Ground-state conditions that use the Hamiltonian: 8 electrons in 7 orbitals of nitrous oxide with its N1–N2 bond stretched to 1.85 Å

Nitrous oxide (N₂O, SMILES [N-]=[N+]=O, with its heavy atoms numbered from the left), with its N1–N2 bond stretched from 1.11 to 1.85 Å. It lies along z. Bond lengths in Å: N2–O 1.15. We keep 8 electrons in 7 localized RHF/6-31G orbitals, and freeze the other 14. Filled in the mean field: 1 = s(N1), 2 = πy(N2–O), 3 = πx(N1–N2), 4 = πy(N1–N2). Empty: 5 = πy*(N1–N2–O), 6 = outer px(N1), 7 = outer py(N1). Outer orbitals lie beyond the valence shells.

H = Σ h_pq E_pq + ½ Σ (pq|rs)(E_pq E_rs − δ_qr E_ps), where E_pq = a_p†a_q + b_p†b_q, and a and b annihilate up and down electrons. Our bounds are for this finite model, defined by these rounded integrals, with h_pq = h_qp, (pq|rs) = (qp|rs) = (rs|pq) and all others zero. Repulsion integrals under 8 were replaced by their mean field. All energies are in millihartree.
h11 = −4051, h22 = −2776, h33 = −3344, h44 = −3332, h55 = −2807, h66 = −2305, h77 = −2313, h24 = −50, h25 = 226, h27 = −40, h36 = 622, h45 = −346, h47 = 617, h57 = 302
(11|11) = 690, (11|22) = 200, (11|33) = 562, (11|44) = 562, (11|55) = 336, (11|66) = 552, (11|77) = 544, (22|22) = 634, (22|33) = 249, (22|44) = 256, (22|55) = 493, (22|66) = 201, (22|77) = 212, (33|33) = 515, (33|44) = 472, (33|55) = 353, (33|66) = 494, (33|77) = 453, (44|44) = 515, (44|55) = 374, (44|66) = 456, (44|77) = 491, (55|55) = 522, (55|66) = 304, (55|77) = 325, (66|66) = 510, (66|77) = 459, (77|77) = 498
(13|13) = 103, (14|14) = 103, (15|15) = 30, (16|16) = 38, (17|17) = 38, (24|24) = 25, (25|25) = 146, (34|34) = 22, (35|35) = 9, (36|36) = 101, (37|37) = 11, (45|45) = 126, (46|46) = 12, (47|47) = 100, (57|57) = 49, (67|67) = 22
(11|24) = −21, (11|25) = −59, (11|27) = 16, (11|36) = −149, (11|45) = 164, (11|47) = −149, (11|57) = −104, (22|25) = 106, (22|36) = −21, (22|45) = −123, (22|47) = −23, (22|57) = 45, (33|25) = −58, (33|36) = −113, (33|45) = 87, (33|47) = −103, (33|57) = −61, (44|25) = −65, (44|27) = 8, (44|36) = −103, (44|45) = 103, (44|47) = −114, (44|57) = −69, (55|24) = 31, (55|25) = −35, (55|27) = −12, (55|36) = −54, (55|45) = −81, (55|47) = −63, (55|57) = 23, (66|24) = −10, (66|25) = −50, (66|27) = 10, (66|36) = −113, (66|45) = 110, (66|47) = −106, (66|57) = −73, (77|24) = −10, (77|25) = −57, (77|27) = 11, (77|36) = −104, (77|45) = 118, (77|47) = −111, (77|57) = −78
(12|14) = −12, (13|16) = −37, (14|15) = 55, (14|17) = −38, (15|17) = −22, (24|25) = −49, (24|27) = −10, (24|45) = −32, (24|47) = 8, (24|57) = 16, (25|27) = 19, (25|36) = 11, (25|47) = 14, (27|45) = 16, (27|47) = −8, (27|57) = −12, (34|35) = 8, (34|67) = 19, (35|67) = 8, (36|45) = −45, (36|47) = 77, (36|57) = 42, (37|46) = 11, (45|47) = −51, (45|57) = −65, (47|57) = 52

We want to raise a lower bound on the energy E of the lowest singlet by using that it is an eigenstate, and not just any state. The variational 2-RDM (two-electron reduced density matrix) lower bound, or bootstrap, is a semidefinite program. Its unknowns are the one- and two-body moments (expectation values), and it minimizes ⟨H⟩ under conditions that the true state meets. The moments that it finds, the minimizer, need not be those of any state. They can be taken real, and averaged over spin rotations and the changes of orbitals' signs that leave H unchanged. They obey the sum rules ⟨N⟩ = 8, ⟨E_pq N⟩ = 8⟨E_pq⟩ and ⟨S²⟩ = 0, with ⟨b_p†a_q S₊⟩ = 0 since S₊ = Σ a_p†b_p annihilates a singlet. The usual conditions are ⟨O†O⟩ ≥ 0 for every O that removes two electrons (the P condition), adds two (Q) or moves one (G), and each splits into a singlet and a triplet block by the spin of O. We first tried the removal, attachment and spin-flip conditions below on top of P, Q and G, with thresholds just under the exact ones, but together they closed under 1% of the gap. So, to give them more to do, we start with Q alone. At each step we try further conditions, going on to larger ones, up to a limit, if none gains much. We shortlist them by their results, and from that list keep the cheapest that gains at least two thirds as much as the best.

For orbital 1, say, n1 = E11, m1 = 2 − n1, S1 is its spin, and z1, s1 and d1 project on zero, single and double occupation. A configuration lists the number of electrons in each orbital. The upper bound comes from a trial state, here the lowest singlet eigenvector, at −16040.246. Its main configurations, with their weights rounded down, are 2222000 84.5%, 2220200 7.8%, 2221100 4.2%, 2022200 1.3%, 2220101 0.63%, 2211011 0.24%. Numbers are computed in floating point unless they are called proved. Proved bounds are rounded outwards. Unproved energies and gains can be off by 1 in their last digit, as we round them so that they add up. Working uses the printed numbers, an expectation value given without working uses the unrounded moments, and a 0 may be a small number rounded.

If O takes the state into sectors whose energies are all at least E + Δ, then ⟨O†[H, O]⟩ ≥ Δ⟨O†O⟩. With O a combination of single annihilators (removal) or creators (attachment), this is a matrix condition on the two-body moments, as in the extended Koopmans theorem. For spin flips, O is a combination of the a_p†b_q, and we add the same inequality for O†, which cancels the three-body terms.

We need proved thresholds Δ. The trial state proves E ≤ −16040.246, and P, Q and G prove these bounds on the neighbouring sectors, all rounded outwards.
Removing an electron gives a doublet, at least −15717.391. So removal energies are at least −15717.391 − (−16040.246) ≥ 322.
Adding an electron gives a doublet, at least −16026.808. So attachment energies are at least −16026.808 − (−16040.246) ≥ 13.
Flipping a spin gives a triplet, at least −16017.449. So spin-flip energies are at least −16017.449 − (−16040.246) ≥ 22.

Step 1. Q alone gives −17701.078, which leaves a gap of 1660.832. We show a few of the moments, rounded, in units of 10⁻³. We mostly pick ones that differ a lot from the trial state's, or that a test below depends on.
moment | meaning | trial state | minimizer
d5 | πy*(N1–N2–O) doubly occupied | 94 | 882
n5 | electrons in πy*(N1–N2–O) | 241 | 1855
n6 | electrons in outer px(N1) | 10 | −865
n6n7 | electrons in outer px(N1) times electrons in outer py(N1) | 3 | 2545
S6·S7 | spin correlation of outer px(N1) and outer py(N1) | −1 | 949
E75 | an electron from πy*(N1–N2–O) to outer py(N1) | −30 | −454
E63E74 | electrons from πx(N1–N2) to outer px(N1) and from πy(N1–N2) to outer py(N1) | −96 | −1518
Against the trial state, the minimizer changes the terms of H that move no electrons by −1083.40. Among the others, it saves most on moving two electrons from πx(N1–N2) and πy(N1–N2) to outer px(N1) and outer py(N1) (−197.18), then an electron from πy*(N1–N2–O) to outer py(N1) (−144.85), then two electrons from πx(N1–N2) and πy*(N1–N2–O) to outer px(N1) and outer py(N1) (−116.60).
With K = n5 + n6 + n7 electrons excited, ⟨K(K − 1)⟩/⟨K⟩ would be 1 for double excitations alone. It is 0.86 in the trial state and 3.42 in the minimizer, whose excitations come in larger bunches.

The largest Δ at which each condition holds in the trial state is 369 for removal, 71 for attachment and 45 for spin flips, and in the minimizer 20, 571 and −14. That leaves out the eigenvectors of the right-hand side's matrix with eigenvalues under 0.0001.

At each step we search separately for broken removal, attachment and spin-flip inequalities, and reserve up to two numbered tests for them in this step, and up to one in each later step, even if other kinds of test promise more. To find the other numbered tests, we scan thousands of simple inequalities at the minimizer, and pick a few that it breaks, favouring short ones with a large estimated gain.

(1) This tests the energy of removing an electron from πy(N1–N2) and πy*(N1–N2–O), with O = −b4 + 2 b5. We write out the commutator's largest terms, with the moments as plain numbers, and add the others last.
⟨O†[H, O]⟩ = ⟨−2250 d5 − 509 n5n7 − 498 n5n6 − 381 n5 + 385 − 257 n7 − 230 n6 + …⟩ = −2250(0.8823) − 509(−1.7507) − 498(−1.7057) − 381(1.8545) + 385 − 257(−0.7885) − 230(−0.8646) + 333.17 ≈ 168.48
⟨O†O⟩ = ⟨1 − ½ m4 + 2 n5 − 2 E54⟩ = 4.8276
With Δ = 322, ⟨O†[H, O]⟩ − Δ⟨O†O⟩ = 168.48 − 322(4.8276) ≈ −1386.01, which is impossible. The trial state gives 176.59.

(2) An odd number of electrons in s(N1), outer px(N1) and outer py(N1) leaves a net spin. With Y = m1 − n6 + n7 − 1 and T = S1 + S6 − S7, Y + 2Tz is odd, so its square is at least 1, and averaging over rotations gives 3Y² + 4T² ≥ 3.
⟨Y²⟩ = ⟨1 − m1 + 3 n6 − n7 + 2 z1 + 2 d6 + 2 d7 − 2 m1n6 + 2 m1n7 − 2 n6n7⟩ = 1000 − 0 + 3(−865) − (−788) + 2(0) + 2(188) + 2(186) − 2(0) + 2(0) − 2(2545) = −5149
⟨T²⟩ = ⟨¾ s1 + ¾ s6 + ¾ s7 + 2 S1·S6 − 2 S1·S7 − 2 S6·S7⟩ = ¾(0) + ¾(−1240) + ¾(−1160) + 2(0) − 2(0) − 2(949) = −3698
⟨3Y² + 4T² − 3⟩ = 3(−5149) + 4(−3698) − 3000 = −33239, which is impossible. The trial state gives 113.

Erdahl's T2 condition is ⟨O†O + OO†⟩ ≥ 0 for any sum O of products of a creator followed by two annihilators. The three-body terms cancel. Braces limit O to some orbitals. We can ask that a few orbitals have a positive reduced density matrix, with only the electron numbers and spins that the other orbitals can complete. Its higher moments are new unknowns, shared with any other condition on those orbitals.
A condition's cost is its number of Lagrange multipliers: one for an equation or inequality, and r(r + 1)/2 for each spin block with r rows, which makes 3724 for P, Q and G. Its least eigenvalue is that of its matrix at the current minimizer, in the moments' units, with a row for each distinct product of operators. Its gain is the rise in the bound when we add it and solve again. A density matrix has a row for each allowed state. Higher moments are chosen to make the least eigenvalue as large as possible, even where kept conditions share them.
To search for good orbitals for a type of condition, we estimate the gains of many choices, solve with up to three of the most promising, and list the best. Other candidates may just take the orbitals of a numbered test. In all we solve with 12 conditions, and list 10.
condition | cost | least eigenvalue | gain
(1) alone | 1 | – | 135.020
attachment energies ≥ 13 | 28 | – | 0.000
removal energies ≥ 322 | 28 | – | 239.588
T2 on {6,7} | 39 | −4872 | 650.062
density matrix of {1,6,7} | 105 | −347 | 665.473
triplet P | 231 | −499 | 898.699
singlet P | 406 | −1867 | 1148.735
triplet G | 1225 | −2855 | 1461.195
singlet G | 1225 | −4141 | 1630.243
spin-flip energies ≥ 22 | 1225 | – | 0.754
We keep singlet P, and the gap falls to 512.097.

Step 2.
moment | meaning | trial state | minimizer
d7 | outer py(N1) doubly occupied | 1 | 4
n6n7 | electrons in outer px(N1) times electrons in outer py(N1) | 3 | 1807
S4·S7 | spin correlation of πy(N1–N2) and outer py(N1) | −3 | −273
S6·S7 | spin correlation of outer px(N1) and outer py(N1) | −1 | 445
E74 | an electron from πy(N1–N2) to outer py(N1) | −59 | −95
⟨K(K − 1)⟩/⟨K⟩ is 1.32, against 0.86 in the trial state.

(3) The spin of πy(N1–N2) can couple to outer py(N1) only while that holds one electron, and S4·S7 is −¾ in a singlet and ¼ in a triplet. So S4·S7 ≥ −¾ s7.
⟨¾ s7 + S4·S7⟩ = ¾(21) + (−273) ≈ −257, which is impossible. The trial state gives 6.5.

(4) W = S4·S7 − S6·S7 vanishes unless outer py(N1) has an unpaired electron. If only orbital 4 has one too, W ≥ −¾, and if only 6 has, W ≥ −¼. If both have, W is 0 in the quartet and ±½√3 in the doublets. So, rounding down, W ≥ −⅞ s7.
⟨⅞ s7 + S4·S7 − S6·S7⟩ = ⅞(21) + (−273) − 445 ≈ −700, which is impossible. The trial state gives 8.6.

The stability condition is ⟨[O†, [H, O]]⟩ ≥ 0 for every combination O of the E_pq, which keeps N and S and so can't lower the energy.
We solve with 13 conditions, and list 11.
condition | cost | least eigenvalue | gain
attachment energies ≥ 13 | 28 | – | 0.000
removal energies ≥ 322 | 28 | – | 0.014
T2 on {6,7} | 39 | −885 | 134.770
(3) for every choice of orbitals | 42 | – | 123.169
(4) for every choice of orbitals | 210 | – | 144.329
triplet P | 231 | −456 | 388.143
density matrices of {3,6,7}, {4,5,7} and {4,6,7} | 315 | −78 | 306.661
stability condition | 1225 | – | 0.000
singlet G | 1225 | −1285 | 498.727
triplet G | 1225 | −422 | 353.052
spin-flip energies ≥ 22 | 1225 | – | 35.055
The last addition has cut the gain of removal energies ≥ 322 from 239.588 to 0.014. We keep triplet P, and the gap falls to 123.954.

Step 3.
moment | meaning | trial state | minimizer
m3 | holes in πx(N1–N2) | 10 | 346
n5 | electrons in πy*(N1–N2–O) | 241 | 628
n6 | electrons in outer px(N1) | 10 | 71
m4n5 | holes in πy(N1–N2) times electrons in πy*(N1–N2–O) | 379 | 518
E63E74 | electrons from πx(N1–N2) to outer px(N1) and from πy(N1–N2) to outer py(N1) | −96 | −631
⟨K(K − 1)⟩/⟨K⟩ is 1.71, against 0.86 in the trial state.

(5) This tests the energy of removing an electron from πx(N1–N2) and outer px(N1), with O = b3 + 2 b6.
⟨O†[H, O]⟩ = ⟨388 − 792 n6n7 − 2230.5 n6 − 240.5 n5 + 995.75 m3n6 + 935.5 m1n6 + 797 m4n6 + …⟩ = 388 − 792(0.2233) − 2230.5(0.0711) − 240.5(0.6276) + 995.75(0.1407) + 935.5(0.137) + 797(0.1244) + (−93.4) ≈ 175.63
⟨O†O⟩ = ⟨1 − ½ m3 + 2 n6 + 2 E63⟩ = 0.8405
With Δ = 322, ⟨O†[H, O]⟩ − Δ⟨O†O⟩ = 175.63 − 322(0.8405) ≈ −95.01, which is impossible. The trial state gives 71.08. Mixing in 95.01/166.09 ≈ 57% of the trial state would repair it, so alone it can close at most that much of the gap.

(6) X = m1 + n5 − m2 − m4 takes integer values, so X² ≥ X.
⟨X⟩ = ⟨m1 + n5 − m2 − m4⟩ = 68 + 628 − 63 − 285 = 348
⟨X²⟩ = ⟨m1 + m2 + m4 + n5 + 2 z1 + 2 z2 + 2 z4 + 2 d5 − 2 m1m2 − 2 m1m4 + 2 m1n5 + 2 m2m4 − 2 m2n5 − 2 m4n5⟩ = 68 + 63 + 285 + 628 + 2(2) + 2(20) + 2(92) + 2(136) − 2(131) − 2(23) + 2(−31) + 2(19) − 2(121) − 2(518) = −66
⟨½X(X − 1)⟩ = ½(−66) − ½(348) = −207, which is impossible. The trial state gives 16.3.

We solve with 10 conditions, and list 8.
condition | cost | least eigenvalue | gain
(5) alone | 1 | – | 4.455
(6) alone | 1 | – | 12.422
removal energies ≥ 322 | 28 | – | 5.397
attachment energies ≥ 13 | 28 | – | 0.000
T2 on {3,6,7} | 423 | −93 | 20.653
triplet G | 1225 | −43 | 32.706
spin-flip energies ≥ 22 | 1225 | – | 3.134
singlet G | 1225 | −355 | 114.794
The last addition has raised the gain of removal energies ≥ 322 from 0.014 to 5.397. We keep singlet G, and the gap falls to 9.160.

Step 4. The unit is now 10⁻⁴.
moment | meaning | trial state | minimizer
m3 | holes in πx(N1–N2) | 102 | 298
z1 | s(N1) empty | 5 | 49
S1·S6 | spin correlation of s(N1) and outer px(N1) | 0 | 1
S3·S5 | spin correlation of πx(N1–N2) and πy*(N1–N2–O) | 1 | −108
E54 | an electron from πy(N1–N2) to πy*(N1–N2–O) | −1903 | −1768
Against the trial state, the minimizer changes the terms of H that move no electrons by +13.65. Among the others, it saves most on moving an electron from πy(N1–N2) to πy*(N1–N2–O) (−7.01), then two electrons from πx(N1–N2) and πy(N1–N2) to outer px(N1) and outer py(N1) (−4.57), then a pair from πy(N2–O) to πy*(N1–N2–O) (−2.38).
⟨K(K − 1)⟩/⟨K⟩ is 1.05, against 0.86 in the trial state.

(7) The spin of s(N1) can't pair fully with πy*(N1–N2–O) and outer px(N1) at once. They have spin j ≤ 1, and its product with a spin ½ is at least −(j + 1)/2. So S1·(S5 + S6) ≥ −s1.
⟨s1 + S1·S5 + S1·S6⟩ = −44 + 2 + 1 = −41, which is impossible. The trial state gives 0.

We solve with 10 conditions, and list 8.
condition | cost | least eigenvalue | gain
(7) alone | 1 | – | 0.597
attachment energies ≥ 13 | 28 | – | 0.000
removal energies ≥ 322 | 28 | – | 0.000
T2 on {3,6} | 39 | −34 | 0.973
(7) for every choice of orbitals | 105 | – | 1.888
density matrices of {1,3,6}, {2,3,6} and {2,4,6} | 315 | −5.2 | 2.670
spin-flip energies ≥ 22 | 1225 | – | 0.000
triplet G | 1225 | −56 | 2.949
We keep the density matrices of {1,3,6}, {2,3,6} and {2,4,6}, and the gap falls to 6.490.

Step 5.
moment | meaning | trial state | minimizer
m3 | holes in πx(N1–N2) | 102 | 232
S3·S5 | spin correlation of πx(N1–N2) and πy*(N1–N2–O) | 1 | −72
S3·S6 | spin correlation of πx(N1–N2) and outer px(N1) | −40 | −55
S4·S6 | spin correlation of πy(N1–N2) and outer px(N1) | 5 | 18
E54 | an electron from πy(N1–N2) to πy*(N1–N2–O) | −1903 | −1734
⟨K(K − 1)⟩/⟨K⟩ is 1.02, against 0.86 in the trial state.

(8) W = S3·S6 − S4·S6 vanishes unless outer px(N1) has an unpaired electron. If only orbital 3 has one too, W ≥ −¾, and if only 4 has, W ≥ −¼. If both have, W is 0 in the quartet and ±½√3 in the doublets. So, rounding down, W ≥ −⅞ s6.
⟨⅞ s6 + S3·S6 − S4·S6⟩ = ⅞(73) + (−55) − 18 ≈ −9.1, which is impossible. The trial state gives 3.1. So alone it can close at most 9.1/12.2 ≈ 75% of the gap.

We solve with 10 conditions, and list 8.
condition | cost | least eigenvalue | gain
(8) alone | 1 | – | 0.065
attachment energies ≥ 13 | 28 | – | 0.000
removal energies ≥ 322 | 28 | – | 0.000
T2 on {1,7} | 39 | −4.4 | 0.033
density matrix of {3,4,6} | 105 | −0.46 | 0.153
density matrices of {2,4,5}, {2,5,7} and {4,5,7} | 315 | −6.3 | 2.673
triplet G | 1225 | −51 | 1.610
spin-flip energies ≥ 22 | 1225 | – | 0.000
We keep the density matrices of {2,4,5}, {2,5,7} and {4,5,7}, and the gap falls to 3.817.

How much does the threshold matter? The least removal energy, from the sectors' lowest eigenvalues, is 329.7. We impose the removal condition with several thresholds, valid or not.
Δ | bound at the start | with our other additions
122 | −17637.279 | −16044.063
322 | −17461.490 | −16044.063
374 | −17413.717 | −16044.063
399 | −17382.615 | −16043.461
469 | −17281.968 | over 100 above the trial state
From Δ = 469 on, a result lies above the trial state's −16040.246. So a threshold that is only guessed can give a false bound.

T2′ extends T2 by letting each of its two squares add its own single annihilators, on any of the same orbitals, to O.
Our five additions cost 2492. Leaving out each addition in turn would lose 2.813, 0.762, 80.417, 1.762 and 2.673. For comparison, P, Q and G leave 6.211 alone, or 0.194 with all of T2′.

For the conditions that we kept, the Lagrange multipliers write H as a constant plus terms with nonnegative expectation values (a sum-of-squares certificate, too long to print). Rounding them and the trial state, checking in exact arithmetic and rounding the result outwards proves −16044.064 ≤ E ≤ −16040.246.
Evaluating the certificate in the trial state shows where the remaining gap is, rounded so as to add up: 0.661 in Q, 0.633 in singlet P, 0.314 in triplet P, 1.512 in singlet G, 0.243 in the density matrices of {1,3,6}, {2,3,6} and {2,4,6} and 0.454 in the density matrices of {2,4,5}, {2,5,7} and {4,5,7}.